Is there a gap in a qubit chain with the move 0010 ↔ 1001?

Each site of an infinite chain has the states |0⟩, |1⟩, and H = Σhᵢ, where hᵢ acts on 4 consecutive sites as P₁ + P₂, with orthogonal projectors on
P₁: |0010⟩ − |1001⟩
P₂: the span of |0101⟩, |1000⟩, |1100⟩
Bound Δ, the infimum of the positive spectrum over all finite defects and domain walls between zero-energy states.

All bounds are rounded outwards (lower ones down, upper ones up). The percentage width comes from the printed bounds, as does the percentage after “at least”, which is rounded down.

Up to period 3, the repeating patterns on which no term acts are 0, 1 and 011.

Upper bounds. H maps a finite defect in such patterns only to other shapes and positions of it, and any positive level among these is at least Δ (z is the Bloch phase per step, tried at ±1). A search of hundreds of defects for low levels gave these examples:
- …111 001 000… only hops, in steps of 1. On it 2H = 6 − z − z⁻¹. At z = 1 this is 2.
- …111 01 000… cannot move. On it H = 1.
- …111 0100 111… and …111 00010 111… form a closed class, which stays in place. On it 2H = [[1,−1], [−1,7]]. Here the lowest level is (4 − √10)/2 ≤ 0.418862.

On 5 sites, h₁+h₂ splits the strings on which it acts into connected classes:
00010 01001: [[1,−1], [−1,1]]/2, eigenvalues 0, 1
00100 10010 11001: [[1,−1,0], [−1,2,−1], [0,−1,3]]/2, characteristic polynomial (x − 1)(4x² − 8x + 1), eigenvalues (2 − √3)/2, 1, (2 + √3)/2
00101 10011: [[3,−1], [−1,1]]/2, characteristic polynomial 2x² − 4x + 1, eigenvalues (2 − √2)/2, (2 + √2)/2
01000 (and 7 more with this spectrum): 1
11000: 2

On 7 sites, h₁+h₂+h₃+h₄ has these lowest classes:
0000010 0001001 0100101 0110011: [[1,−1,0,0], [−1,2,−1,0], [0,−1,4,−1], [0,0,−1,3]]/2, characteristic polynomial (x − 1)(2x³ − 8x² + 8x − 1), eigenvalues 0.145, 1, 1.40, 2.45
0000100 0010010 0011001 1001010 1100110: [[1,−1,0,0,0], [−1,3,−1,−1,0], [0,−1,3,0,0], [0,−1,0,4,−1], [0,0,0,−1,3]]/2, characteristic polynomial (x − 1)(16x⁴ − 96x³ + 192x² − 140x + 23), eigenvalues 0.227, 1, 1.28, 1.92, …
0000101 0010011 1001011 1100111 (and 1 more with this spectrum): [[3,−1,0,0], [−1,2,−1,0], [0,−1,4,−1], [0,0,−1,3]]/2, characteristic polynomial 8x⁴ − 48x³ + 100x² − 84x + 23, eigenvalues 0.534, 1.24, 1.76, 2.47
0001010 0100110 (and 3 more with this spectrum): [[3,−1], [−1,1]]/2, characteristic polynomial 2x² − 4x + 1, eigenvalues (2 − √2)/2, (2 + √2)/2
0010101 1001101 (and 2 more with this spectrum): [[5,−1], [−1,1]]/2, characteristic polynomial x² − 3x + 1, eigenvalues (3 − √5)/2, (3 + √5)/2
1000100 1010010 1011001: [[3,−1,0], [−1,2,−1], [0,−1,3]]/2, eigenvalues 1/2, 3/2, 2

A short certificate, checked exactly, is M = 0.13{h₁,h₂} + 0.2{h₂,h₃} + 0.25{h₃,h₄} + 0.25{h₄,h₅} + 0.17{h₅,h₆} + 0.3{h₁,h₃} + 0.4{h₂,h₄} + 0.22{h₃,h₅} + 0.08{h₄,h₆} + 0.4{h₁,h₄} + 0.24{h₂,h₅} + 0.36{h₃,h₆} + 0.85{h₁,h₅} + 0.15{h₂,h₆} + {h₁,h₆} + ΣᵢΣ_P aᵢ(P) Pᵢ ≥ 0, where h = ΣP:
projector | a₁, a₂, a₃, a₄, a₅, a₆ | 1 − Σa
P₁ | 0.12, 0.12, 0.14, 0.23, 0.11, 0.09 | 0.19
P₂ | 0.01, 0.08, 0.3, 0.3, 0.1, 0.02 | 0.19
The anticommutators have total weight 1 at each distance up to 5, as in H², and farther terms commute and have products ≥ 0. So the translates of M add up to at most H² − 0.19H, and Δ ≥ 0.19.

Lower bounds. Let εₘ be the least nonzero level of m consecutive terms with open ends. Terms more than 3 apart commute, so their products are ≥ 0, and ‖h‖ ≤ 1. Squaring the block and adding its translates, as Knabe did, then gives Δ ≥ (mεₘ − 3²)/(m − 3), which no length below makes positive. More flexibly, a semidefinite program makes Σᵢⱼhᵢhⱼ/(m − |i − j|) − γΣhᵢ/m + Y⊗1 − 1⊗Y ≥ 0 on the block, where Y acts on the excited states of m − 1 terms, within each class of strings that they connect. Over all translates Y cancels and only distant products are missing, so H² ≥ γH and Δ ≥ γ.
m | largest matrix | εₘ ≥ | in the class of | unknowns in Y | γ | seconds
4 | 5 | 0.1453 | 0000010 | 59 | 0.149 | 0.2
5 | 7 | 0.1547 | 00000010 | 151 | 0.267 | 0.4
6 | 12 | 0.1547 | 000000010 | 375 | 0.362 | 1
7 | 16 | 0.1550 | 0000000010 | 926 | 0.418861 | 3
8 | 24 | 0.1550 | 00000000010 | – | not run | 0.3
9 | 30 | 0.1550 | 000000000010 | – | not run | 0.5

What mattered at m = 7. Each version of that inequality is limited by a worst block state (uncertified), whose products at distance 0, 1, … add up to about the best γ, in units of its energy. With Y = 0 it has ≈0, ≈0, ≈0, 16, 16, ≈0, 68% of its energy on successive terms (averaged over degenerate states), whereas Y forces equal shares.
version | % of its energy in the leading parts of h | products by distance | γ
Y = 0 | P₁: 67, P₂: 33 | 1.000, 0.381, −0.656, −0.821, ≈0, ≈0, ≈0 | none
no products beyond distance 3 | P₁: 73, P₂: 27 | 1.000, −0.180, −0.180, −0.492 | 0.149
full | P₁: 82, P₂: 18 | 1.000, −0.194, −0.316, −0.194, 0.123, ≈0, ≈0 | 0.418861

So 0.418861 ≤ Δ ≤ 0.418862, a width of under 0.001% of the upper bound. The level ε₉ ≤ 0.1551, with ≈0, ≈0, <1, ≈0, 4, <1, 61, 2, 33% of its energy on successive terms, lies at least 62% below Δ: the ends put it inside the bulk gap.